Solvable potentials from below for a well with exponential walls

(a) A particle on the line has H = −d²/dx² + V with V = (1/4)e^(−3x) + e^(2x) (ħ²/2m = 1). E₀ < E₁ < … are its levels. Bound the first levels from below, each by its own solvable potential, and enclose the spacing E₁ − E₀.
(b) As in (a), with V = (1/4)e^(−3x) + 9e^(2x).

Bounds are rounded outwards (lower ones down, upper ones up). Percentages and bounds on E₁ − E₀ come from the rounded numbers as printed.

(a) Put y = e^(−x) > 0, so that y′ = −y and V = y³/4 + 1/y².

By the min–max principle, V ≥ V₀ + C everywhere puts each level at least C above the matching level of V₀. The best V₀ can differ for each n.

Level n = 0. The Morse potential V₀ = 49y²/25 − 133y/25 has levels eₙ = −(7/5 − n)² for n < 7/5, and a continuum from 0. Since
  y²(V − V₀ − 23/5) = y⁵/4 − 49y⁴/25 + 133y³/25 − 23y²/5 + 1 = (y − 1)²[(1/4)y(y − 73/25)² + 23y/1250 + 7/16] + (289/400)(y − 15/17)² ≥ 0
min–max gives E₀ ≥ −49/25 + 23/5 = 66/25.

Level n = 1. The Morse potential V₀ = 25y²/9 − 85y/9 has levels eₙ = −(7/3 − n)² for n < 7/3, and a continuum from 0. Since
  y²(V − V₀ − 580/81) = y⁵/4 − 25y⁴/9 + 85y³/9 − 580y²/81 + 1 = (y − 2/3)²[(1/4)y(y − 44/9)² + 8y/81 + 164/81] + 73/729 ≥ 0
min–max gives E₁ ≥ −16/9 + 580/81 = 436/81.

Level n = 2. The Morse potential V₀ = 4y² − 18y has levels eₙ = −(4 − n)² for n < 4, and a continuum from 0. Since
  y²(V − V₀ − 741/64) = y⁵/4 − 4y⁴ + 18y³ − 741y²/64 + 1 = (y − 1/2)²[(1/4)y(y − 15/2)² + y/8 + 227/64] + 29/256 ≥ 0
min–max gives E₂ ≥ −4 + 741/64 = 485/64.

Upper bounds. The eigenvalues of H on any two-dimensional subspace, its Ritz values, lie above E₀ and E₁ in turn. Take φ = y³ e^(−5y/2) and the orthogonal χ = (y − 6/5)φ. Matrix elements are taken as (g, Hh) = ∫(g′h′ + Vgh). Averaging over the normalized φ², ⟨yⁿ⁺¹⟩/⟨yⁿ⟩ = (n + 6)/5, so ⟨1/y²⟩ = 5/4, ⟨1/y⟩ = 1, ⟨y⟩ = 6/5, ⟨y²⟩ = 42/25, ⟨y³⟩ = 336/125, ⟨y⁴⟩ = 3024/625 and ⟨y⁵⟩ = 6048/625. Then
  (φ, Hφ) = ⟨y³/4 + 25y²/4 − 15y + 9 + 1/y²⟩ = 84/125 + 21/2 − 18 + 9 + 5/4 = 1711/500
  (φ, Hχ) = ⟨y⁴/4 + 119y³/20 − 25y² + 30y − 54/5 + 1/y − 6/(5y²)⟩ = 756/625 + 9996/625 − 42 + 36 − 54/5 + 1 − 3/2 = −121/1250
  (χ, Hχ) = ⟨y⁵/4 + 113y⁴/20 − 866y³/25 + 67y² − 252y/5 + 349/25 − 12/(5y) + 36/(25y²)⟩ = 1512/625 + 85428/3125 − 290976/3125 + 2814/25 − 1512/25 + 349/25 − 12/5 + 9/5 = 6512/3125
  ‖χ‖² = ⟨y² − 12y/5 + 36/25⟩ = 42/25 − 72/25 + 36/25 = 6/25
The Ritz values solve (E − 1711/500)(E − 3256/375) = 14641/375000, so E₀ ≤ 18157/3000 − √((7891/3000)² + 14641/375000) < 3.42 and E₁ ≤ 18157/3000 + √((7891/3000)² + 14641/375000) < 8.70.

So 2.64 ≤ E₀ ≤ 3.42 and 5.38 ≤ E₁ ≤ 8.70, which gives 1.96 ≤ E₁ − E₀ ≤ 6.06. Numerically (not certified) the levels are 3.278, 8.051 and 13.744, so the lower bounds 2.64, 5.38 and 7.57 miss by 13%, 56% and 129% of the first spacing.

(b) Put y = e^(−x) > 0, so that y′ = −y and V = y³/4 + 9/y².

Level n = 0. The Morse potential V₀ = 49y²/16 − 203y/16 has levels eₙ = −(25/8 − n)² for n < 25/8, and a continuum from 0. Since
  y²(V − V₀ − 135/8) = y⁵/4 − 49y⁴/16 + 203y³/16 − 135y²/8 + 9 = (y − 3/2)²[(y − 5)²(y/4 + 1/8) + y²/16 + 3y/16 + 49/64] + 63/256 ≥ 0
min–max gives E₀ ≥ −625/64 + 135/8 = 455/64.

Level n = 1. The Morse potential V₀ = 121y²/36 − 275y/18 has levels eₙ = −(11/3 − n)² for n < 11/3, and a continuum from 0. Since
  y²(V − V₀ − 20) = y⁵/4 − 121y⁴/36 + 275y³/18 − 20y² + 9 = (y − 4/3)²[(y − 6)²(y/4 + 9/64) + 39y²/256 + 9y/32] + 29y⁴/2304 + y³/48 ≥ 0
min–max gives E₁ ≥ −64/9 + 20 = 116/9.

Level n = 2. The Morse potential V₀ = 4y² − 20y has levels eₙ = −(9/2 − n)² for n < 9/2, and a continuum from 0. Since
  y²(V − V₀ − 24) = y⁵/4 − 4y⁴ + 20y³ − 24y² + 9 = y(y − 1)²[(1/4)(y − 7)² + 1/2] + 5(y − 51/40)² + 279/320 ≥ 0
min–max gives E₂ ≥ −25/4 + 24 = 71/4.

Upper bounds. Take φ = y^(9/2) e^(−5y/2) and the orthogonal χ = (y − 9/5)φ. Averaging over the normalized φ², ⟨yⁿ⁺¹⟩/⟨yⁿ⟩ = (n + 9)/5, so ⟨1/y²⟩ = 25/56, ⟨1/y⟩ = 5/8, ⟨y⟩ = 9/5, ⟨y²⟩ = 18/5, ⟨y³⟩ = 198/25, ⟨y⁴⟩ = 2376/125 and ⟨y⁵⟩ = 30888/625. Then
  (φ, Hφ) = ⟨y³/4 + 25y²/4 − 45y/2 + 81/4 + 9/y²⟩ = 99/50 + 45/2 − 81/2 + 81/4 + 225/56 = 11547/1400
  (φ, Hχ) = ⟨y⁴/4 + 29y³/5 − 145y²/4 + 261y/4 − 729/20 + 9/y − 81/(5y²)⟩ = 594/125 + 5742/125 − 261/2 + 2349/20 − 729/20 + 45/8 − 405/56 = −1467/3500
  (χ, Hχ) = ⟨y⁵/4 + 107y⁴/20 − 4919y³/100 + 281y²/2 − 162y + 7461/100 − 162/(5y) + 729/(25y²)⟩ = 7722/625 + 63558/625 − 486981/1250 + 2529/5 − 1458/5 + 7461/100 − 81/4 + 729/56 = 211437/35000
  ‖χ‖² = ⟨y² − 18y/5 + 81/25⟩ = 18/5 − 162/25 + 81/25 = 9/25
The Ritz values solve (E − 11547/1400)(E − 23493/1400) = 239121/490000, so E₀ ≤ 438/35 − √((5973/1400)² + 239121/490000) < 8.2 and E₁ ≤ 438/35 + √((5973/1400)² + 239121/490000) < 16.9.

So 7.1 ≤ E₀ ≤ 8.2 and 12.8 ≤ E₁ ≤ 16.9, which gives 4.6 ≤ E₁ − E₀ ≤ 9.8. Numerically (not certified) the levels are 8.09, 16.39 and 25.74, so the lower bounds 7.1, 12.8 and 17.7 miss by 12%, 43% and 97% of the first spacing.